Three electrons in a triple well, in one dimension

Three electrons (ħ = m = 1) move in the continuum on the whole line, in the potential v(x) = −6 exp(−(x + 2.25)²) − 5 exp(−(x − 0.25)²) − 5.5 exp(−(x − 2.25)²). They have the softened Coulomb repulsion w(r) = 1/√(r² + 0.25). E is the lowest doublet, and E′ the lowest quartet.

Bounds, including those on v and orbital energies, are rounded outwards (lower ones down, upper ones up). Gaps come from the printed numbers.

Cutting the line at ±6 with Neumann conditions can only lower E, and v ≥ −0.001 outside. With one, two or three electrons out there, their repulsion dropped and the rest bounded as below, the energy is at least −8.705 − 0.001 = −8.706, −4.518 − 2 × 0.001 = −4.520 or −3 × 0.001 = −0.003. So a lower bound for |x| < 6 holds on the whole line, up to −8.706.

Inside the cuts, orbitals 1 to 5 have energies of at least −4.518, −4.452, −3.819, −2.371, −1.871. Dropping w gives E ≥ −2 × 4.518 − 4.452 = −13.488.

A preliminary trial state gives E ≤ −11.84. Bazley's inequality w ≥ P[P(w + c)⁻¹P]⁻¹P − c holds for any projection P and shift c > 0. If P keeps the orbital products with energy under the cutoff −11.84 + 3c, all others stay at or above −11.84, and a finite matrix gives the bound. Projected singly, the pairs in the orbitals (1,1,2), even or odd under exchange, would trade means for harmonic means:
pair | number | ⟨w⟩ | 1/⟨1/(w + 0.3)⟩ − 0.3
(1,1) even | 1 | 1.281 | 0.987
(1,2) odd | 1.5 | 0.425 − 0.151 ≈ 0.274 | 0.263
(1,2) even | 0.5 | 0.425 + 0.151 ≈ 0.576 | 0.382
First order is about −13.488 + 1.281 + 1.5 × 0.274 + 0.5 × 0.576 ≈ −11.508. The cutoff −10.94 keeps twelve doublets and gives −11.873. The best trial state's main configurations in the first eight orbitals have these uncertified weights.
orbitals | energy | in that matrix's lowest state | in the best trial state
(1,2,2) | −4.518 − 2 × 4.452 = −13.422 | 0.7522 | 0.7351
(1,1,2) | −2 × 4.518 − 4.452 = −13.488 | 0.1554 | 0.1450
(1,3,3) | −4.518 − 2 × 3.819 = −12.156 | 0.0464 | 0.0533
(1,2,3) | −4.518 − 4.452 − 3.819 = −12.789 | 0.0371 | 0.0479
(2,3,3) | −4.452 − 2 × 3.819 = −12.090 | 0.0057 | 0.0064
(1,2,4) | −4.518 − 4.452 − 2.371 = −11.341 | 0.0028 | 0.0046
(1,2,5) | −4.518 − 4.452 − 1.871 = −10.841 | left out | 0.0025
all others | – | 0.0004 | 0.0052

Rayleigh–Ritz with walls at ±6 gives upper bounds, and gaps are relative to w's effect, 1.65.
c | cutoff | Neumann states | lower | upper | gap | time
0.3 | −10.94 | 12 | −11.873 | −11.819 | 3.3% | 40 ms
0.7 | −9.74 | 29 | −11.855 | −11.835 | 1.2% | 50 ms
1.5 | −7.34 | 91 | −11.8454 | −11.8405 | 0.30% | 60 ms
3 | −2.84 | 363 | −11.8427 | −11.8415 | 0.073% | 0.13 s
5 | 3.16 | 1070 | −11.84208 | −11.84180 | 0.017% | 0.72 s
So −11.84208 ≤ E ≤ −11.84180. Removing electrons in turn (the least spin is lowest, by Lieb–Mattis) leaves two electrons in [−8.70434, −8.70433], costing 3.13746 to 3.13775, then one electron in [−4.51782, −4.51781], costing 4.18651 to 4.18653.

The same method encloses the other state.
state | bound without w (inside the cuts) | main orbitals and weight | lower | upper | minus E
lowest quartet | −12.789 | (1,2,3), 99% | −11.560564 | −11.560533 | [0.281236, 0.281547]

Other repulsions give:
w | E | E′ − E
0.1/√(r² + 0.25) | [−13.29193, −13.29182] | [0.62869, 0.62882]
0.25/√(r² + 0.25) | [−13.01679, −13.01642] | [0.53951, 0.53991]
0.5/√(r² + 0.25) | [−12.60270, −12.60192] | [0.43310, 0.43392]
1.5/√(r² + 0.25) | [−11.14673, −11.14591] | [0.18388, 0.18482]